Extinction rate of an epidemic with a latent stage

Each site of an infinite chain is empty (0) or holds a particle (exposed, E, or infectious, I). Strings of adjacent sites change as follows:
I → 0 at rate 1
E → I at rate 0.25
I0 → IE and 0I → EI at rate 1 each
IE → II and EI → II at rate 1.5 each
II → 00 at rate 1.5
Bound the gap α above the empty state: the supremum of the rates at which the mean particle number decays exponentially from every finite start.

Bounds are rounded outwards (lower ones down, upper ones up). The percentage width comes from the printed bounds.

Let [w] count the occurrences of a pattern w, with * for any site, and let a prime denote the expected rate of change. Empty sites can be eliminated, as in [E0] = [E] − [EE] − [EI]. Then
[E]′ = −0.25[E] + 2[I] − 2.5[EI] − 2.5[IE] − 2[II]
[I]′ = 0.25[E] − [I] + 1.5[EI] + 1.5[IE] − 3[II]
[EE]′ = −0.5[EE] + [E*I] − 2.5[EEI] − [EII] + [I*E] − 2.5[IEE] − [IIE]
[EI]′ = [I] + 0.25[EE] − 3.75[EI] − [II] + 1.5[EEI] − 1.5[EII] + [I*I] − 2.5[IEI] − [III]
[IE]′ = [I] + 0.25[EE] − 3.75[IE] − [II] + [I*I] + 1.5[IEE] − 2.5[IEI] − 1.5[IIE] − [III]
[II]′ = 1.75[EI] + 1.75[IE] − 3.5[II] + 3[IEI] − 3[III]

Lower bounds. These equations need not close. It is enough to find a combination F, at least a multiple of the particle number, with F′ ≤ −γF in every finite configuration; then α ≥ γ.
- F = 3[E] + 5[I] has F′ = 0.5[E] + [I] − 21[II]. On the configurations E, I, EE, EI, IE, II, −F′/F is −0.17, −0.20, −0.17, −0.19, −0.19, 1.90. In general −F′ + 0.2F = 0.1[E] + 21[II] ≥ 0, which does not show decay.
- F = 100[E] + 90[I] − 57[EE] − 55[EI] − 57[IE] − 55[II] = 43[E] + 35[I] + 57[0E] + 55[0I] has F′ = −2.5[E] − 2[I] + 0.5[EE] − 5[EI] + 2.5[IE] − 165.5[II] − 57[E*I] + 60[EEI] + 139.5[EII] − 57[I*E] − 112[I*I] + 57[IEE] + 115[IEI] + 142.5[IIE] + 277[III]. On the configurations E, I, EE, EI, IE, II, −F′/F is 0.025, 0.022, 0.031, 0.070, 0.015, 1.356. In general −F′ − 0.015F = 0.005[I] + [0E] + 1.355[EE] + 0.645[I0] + 1.795[II] + 3[0EI] + 79.675[0II] + 57[E0I] + 2.825[EI0] + 2.825[EIE] + 57[I0E] + 112[I0I] + 85.5[II0] + 0.175[III] ≥ 0, so α ≥ 0.015.

Upper bounds. Ending the process once its particles span more than 2 sites only speeds the decay. The shapes E, I, EE, EI, IE, II then have the generator G = [[−0.25,0.25,0,0,0,0], [0,−3,0,1,1,0], [0,0,−0.5,0.25,0.25,0], [1,0,0,−3.75,0,1.75], [1,0,0,0,−3.75,1.75], [0,2,0,0,0,−5.5]]. The vector f = (84, 19, 44, 27, 27, 7) has −Gf = (16.25, 3, 8.5, 5, 5, 0.5) ≤ 0.194f, so α ≤ 0.194. Widths 1, 2, 3, 5, 7 with f optimized give 0.250, 0.193, 0.145, 0.112, 0.1016 (the last in 2 s).

An F with F′ ≥ −γF likewise gives α ≤ γ. Linear programs over the patterns up to each length, verified in integers, give:
length | α ≥ | α ≤ | seconds
1 | fails (≈ −0.19) | 4.00 | 0.3
2 | 0.0249 | 0.925 | 0.2
3 | 0.0813 | 0.236 | 0.2
4 | 0.0914 | 0.143 | 0.8
5 | 0.0948 | 0.117 | 9

So 0.0948 ≤ α ≤ 0.1016, a width of 6.7% of the upper bound. Of the lengths tried, 2 is the first to prove exponential extinction.